The monomer–dimer gas on the square lattice with two types of bond

The infinite square lattice has sites A and B in each cell (r₁,r₂). With a bare letter meaning cell 0, the bonds of type 1 are the translates of A–B, A–B(−1,0) and A–B(0,−1); those of type 2 are the translates of A–B(−1,−1). Dimers cover bonds, no two sharing a site, with activity z on type 1 and 2z on type 2, where z = 1/2. Bound the pressure p = lim (ln Z)/N per site.

Bounds are rounded outwards (lower ones down, upper ones up). Gaps and percentages come from the printed numbers.

By Heilmann–Lieb the matching polynomial's roots are real, with squares x ≤ 4×4 = 16, as a path continues along bonds of total weight at most 4. So p is the mean of g(x) = ½ ln(1 + (1/2)x), whose derivatives alternate in sign. By Godsil, ⟨xᵏ⟩ counts closed walks of length 2k on the tree of self-avoiding paths, each outward step weighted by its activity over z.

From any site, the paths of 1, 2, … steps weigh 5, 18, 66, 224, 776, and the closed walks of 2, 4, … steps 5, 5² + 3×4 + 2×3 = 43, 5³ + 2×5×18 + 3×4² + 2×3² + 66 = 437, then 4815 and 55625.
With two rings of 4 bonds per cell, of total weight 4, the mean first departs from that on the tree of all non-reversing paths at k = 4: 4831 − 8×4/2 = 4815.

For k = 0, 1, …, the moments mₖ = ⟨xᵏ⟩ begin 1, 5, 43, 437, 4815, 55625, 662821, 8072237. The means of (16 − x)xᵏ begin 11, 37, 251, 2177, 21415, 227179.

A Gauss, Radau or Lobatto rule replaces the spectrum by a few weighted nodes with the same moments up to order K, fixing none, one or both ends of x's range as nodes. The others are the roots of a polynomial that is orthogonal under the weight which vanishes at those ends. The rule integrates a Hermite interpolant of g, whose remainder has one sign, so rules with a node at 0 give lower bounds and the others upper bounds.
K = 1: Lobatto gives (11/16) g(0) + (5/16) g(16), so p ≥ 0.343.
   Gauss gives g(5), so p ≤ 0.627.
K = 2: Radau gives (18/43) g(0) + (25/43) g(43/5), so p ≥ 0.484.
   Radau gives (121/139) g(37/11) + (18/139) g(16) ≈ 0.4294 + 0.1423, so p ≤ 0.572.
K = 3: Lobatto gives (87/251) g(0) + 0.5918 g(251/37) + (21/341) g(16) ≈ 0 + 0.4379 + 0.0677, so p ≥ 0.505.
   Gauss, from the roots of 3x² − 37x + 56, gives 0.6326 g((37 − √697)/6) + 0.3674 g((37 + √697)/6) ≈ 0.200 + 0.338, so p ≤ 0.538.
K = 4: Radau, from the roots of 84x² − 1321x + 4019, gives 0.2553 g(0) + 0.4868 g(4.124) + 0.2579 g(11.60) ≈ 0 + 0.272 + 0.247, so p ≥ 0.519.
   Radau, from the roots of 348x² − 3665x + 4387, gives 0.5601 g(1.377) + 0.4104 g(9.155) + 0.02945 g(16) ≈ 0.147 + 0.353 + 0.032, so p ≤ 0.532.
K = 5: Lobatto, from the roots of 4387x² − 61482x + 158959, gives 0.2260 g(0) + 0.4568 g(3.420) + 0.30291 g(10.595) + 0.014286 g(16) ≈ 0 + 0.22770 + 0.27870 + 0.01569, so p ≥ 0.5220.
   Gauss, from the roots of 513x³ − 9894x² + 47071x − 34094, gives 0.4411 g(0.8795) + 0.367443 g(6.18073) + 0.191473 g(12.2263) ≈ 0.08038 + 0.25880 + 0.18783, so p ≤ 0.5271.
K = 6: Radau, from the roots of 34094x³ − 773912x² + 4958183x − 7832987, gives 0.1814 g(0) + 0.38267 g(2.3568) + 0.286574 g(7.72772) + 0.14931 g(12.615) ≈ 0 + 0.14897 + 0.22666 + 0.14848, so p ≥ 0.5241.
   Radau, from the roots of 287426x³ − 5061408x² + 21296417x − 13025493, gives 0.40126 g(0.7345) + 0.36055 g(5.357) + 0.23140 g(11.52) + 0.0067905 g(16) ≈ 0.0628 + 0.2348 + 0.2211 + 0.0075, so p ≤ 0.5262.

Gaps are relative to the last row's midpoint, p ≈ 0.525, and some odd K are skipped.
K | p ≥ | p ≤ | gap/p
6 | 0.5241 | 0.5262 | 0.40%
7 | 0.52449 | 0.52534 | 0.16%
8 | 0.52482 | 0.52519 | 0.070%
10 | 0.524952 | 0.525019 | 0.013%
12 | 0.524975 | 0.524989 | 0.0027%
14 | 0.5249802 | 0.5249828 | 0.00050%
15 | 0.5249806 | 0.5249818 | 0.00023%
These rules and 15 exact moments took 0.4 s. The Mayer series begins 5/4 − 43/16 + 437/48 − 4815/128 ≈ −29.95, with growing terms. Over a range of z, K = 8 gives:
z | p ≥ | p ≤
1/8 | 0.216937 | 0.216939
1/4 | 0.349170 | 0.349198
1/2 | 0.52482 | 0.52519
1 | 0.7400 | 0.7425
2 | 0.9867 | 0.9964
5 | 1.345 | 1.379

The covered share of the sites is ρ = ⟨zx/(1 + zx)⟩. Its derivatives in x alternate too, and the rules without the top node are Padé approximants. These are the first few.
ρ ≤ 5z/(1 + 5z) ≤ 0.7143
ρ ≥ 25z/(5 + 43z) ≥ 0.4716
ρ ≤ (15z + 56z²)/(3 + 37z + 56z²) ≤ 0.6057
ρ ≥ (420z + 2993z²)/(84 + 1321z + 4019z²) ≥ 0.5478
ρ ≤ (2565z + 27411z² + 34094z³)/(513 + 9894z + 47071z² + 34094z³) ≤ 0.5769
K = 15 gives 0.568016 ≤ ρ ≤ 0.568029. The Bethe approximation, which ignores rings, gives p ≈ 0.52438, and that lies 0.11% of p below the lower bound.